Replacing the long-range repulsion in a 12-dot piece of the triangular lattice by a short-range lower bound

The dots, with one orbital each, lie on a triangular grid:

 1   2
   3   4       5   6
     7   8   9  10
      11  12

The 20 nearest-neighbour bonds are 1–2–3–4, 5–6, 7–8–9–10, 11–12, 1–3, 2–4, 3–7, 4–7, 4–8, 5–9, 5–10, 6–10, 7–11, 8–11, 8–12 and 9–12. The Hamiltonian is H = −t Σ hᵢⱼ + U Σ nᵢ↑nᵢ↓ + Σ Vᵢⱼnᵢnⱼ, where hᵢⱼ = Σσ (c†ᵢσ cⱼσ + h.c.) hops along a bond. Here t = 1 and U = 12, so energies are in units of t. The last sum has each pair of dots once. At r spacings apart, Vᵢⱼ is 4/r rounded to 0.01.

E₀ is the lowest energy of this finite extended Hubbard model with four electrons. How much of the repulsion can a short-range model keep, while staying below it as an operator?

Bounds are rounded outwards (lower ones down, upper ones up), and the uniform repulsion W is rounded down. Errors come from the printed numbers.

Up to one-body terms the repulsion is ½Σᵢⱼ Vᵢⱼnᵢnⱼ, with Vᵢᵢ = U. Some of its rows are:
dot 1: 12.00, 4.00, 4.00, 2.31, 1.11, 0.87, 2.00, 1.51, 1.15, 0.92, 1.33, 1.11
dot 2: 4.00, 12.00, 4.00, 4.00, 1.51, 1.11, 2.31, 2.00, 1.51, 1.15, 1.51, 1.33
dot 3: 4.00, 4.00, 12.00, 4.00, 1.33, 1.00, 4.00, 2.31, 1.51, 1.11, 2.00, 1.51
dot 4: 2.31, 4.00, 4.00, 12.00, 2.00, 1.33, 4.00, 4.00, 2.31, 1.51, 2.31, 2.00
dot 5: 1.11, 1.51, 1.33, 2.00, 12.00, 4.00, 1.51, 2.31, 4.00, 4.00, 1.51, 2.00
dot 6: 0.87, 1.11, 1.00, 1.33, 4.00, 12.00, 1.11, 1.51, 2.31, 4.00, 1.15, 1.51

Put xᵢ = nᵢ − ρᵢ, with ρ = (0.52, 0.33, 0.32, 0.25, 0.26, 0.49, 0.32, 0.27, 0.25, 0.32, 0.31, 0.36) rounded from the density of H's numerical ground state, so that Σxᵢ = 0; all eigenvalues below are on such neutral vectors. If V − W is positive semidefinite on them, dropping ½x·(V − W)x can only lower the energy. This is Onsager's argument, and it leaves the repulsion W and a one-body potential. The simpler model's ground state, tried in the full H, also gives an upper bound. A uniform on-site W can be as large as V's least eigenvalue, 6.442, whose charge pattern is (0.14, −0.19, −0.17, 0.39, −0.23, 0.19, 0.004, −0.52, 0.52, −0.24, 0.25, −0.15). With W = 6.44, the dropped term's mean in H's numerical ground state is spread over V's eigenvectors as follows.

eigenvalue v | ⟨x²⟩ along it | ½(v − 6.44)⟨x²⟩
6.442 | 0.2808 | 0.0003
6.659 | 0.3186 | 0.035
6.880 | 0.3147 | 0.069
7.619 | 0.3049 | 0.180
7.741 | 0.3256 | 0.212
8.040 | 0.2762 | 0.221
8.532 | 0.2867 | 0.300
9.920 | 0.2330 | 0.405
10.418 | 0.1888 | 0.376
15.087 | 0.0967 | 0.418
18.719 | 0.0539 | 0.331

A small semidefinite program then chooses, for each of three ranges, a W that is positive semidefinite on neutral vectors and makes that mean nearly least, and V − W ⪰ 0 is checked exactly after rounding. The longest-ranged W is not shown. The table has each entry where some W isn't 0.

dot or pair | V | W on-site | W up to one bond
1 | 12.00 | 7.43 | 10.14
2 | 12.00 | 7.28 | 9.62
3 | 12.00 | 6.59 | 8.97
4 | 12.00 | 5.78 | 8.44
5 | 12.00 | 7.58 | 9.47
6 | 12.00 | 7.15 | 10.43
7 | 12.00 | 6.35 | 8.87
8 | 12.00 | 6.35 | 8.69
9 | 12.00 | 4.98 | 7.93
10 | 12.00 | 7.67 | 9.41
11 | 12.00 | 6.72 | 9.75
12 | 12.00 | 7.17 | 8.92
1–2 | 4.00 | 0 | 1.98
1–3 | 4.00 | 0 | 1.78
2–3 | 4.00 | 0 | 1.52
2–4 | 4.00 | 0 | 1.29
3–4 | 4.00 | 0 | 0.92
3–7 | 4.00 | 0 | 1.27
4–7 | 4.00 | 0 | 1.00
4–8 | 4.00 | 0 | 0.99
5–6 | 4.00 | 0 | 2.13
5–9 | 4.00 | 0 | 0.94
5–10 | 4.00 | 0 | 1.71
6–10 | 4.00 | 0 | 2.16
7–8 | 4.00 | 0 | 1.26
7–11 | 4.00 | 0 | 1.59
8–9 | 4.00 | 0 | 0.90
8–11 | 4.00 | 0 | 1.58
8–12 | 4.00 | 0 | 1.39
9–10 | 4.00 | 0 | 0.98
9–12 | 4.00 | 0 | 0.98
11–12 | 4.00 | 0 | 1.76

Each interacting model's energy is certified by Cholesky factorization in every spin sector, in about 2.3 s. The best determinant found, which breaks spin symmetry with |n↑ − n↓| up to 0.59, gives 1.776, which is 0.703 above the last row's upper bound. Errors are measured from that bound, as shares of this correlation energy.

W | largest eigenvalue of V − W | dropped term's mean in H's state | Σ⟨nᵢ↑nᵢ↓⟩ in the simpler model | E₀ ≥ | E₀ ≤ | lower bound's error
none (Hartree) | 18.72 | 11.176 | 0.39 | −12.066 | 4.529 | 1869%
uniform on-site | 12.28 | 2.547 | 0.09 | −1.839 | 1.624 | 414%
on-site | 11.86 | 2.072 | 0.08 | −1.324 | 1.541 | 341%
up to one bond | 5.51 | 0.535 | 0.05 | 0.513 | 1.102 | 80%
up to two bonds | 1.68 | 0.210 | 0.05 | 0.857 | 1.078 | 31%
all of V | 0.00 | 0.000 | 0.05 | 1.072 | 1.073 | –

Cutting V off in the fluctuations x, while keeping the one-body potential, isn't safe. Taking U alone or U and the bonds' Vᵢⱼ as W leaves least eigenvalues of −5.56 and −6.06 in V − W, and gives energies of about 5.579 and 1.230, both above E₀.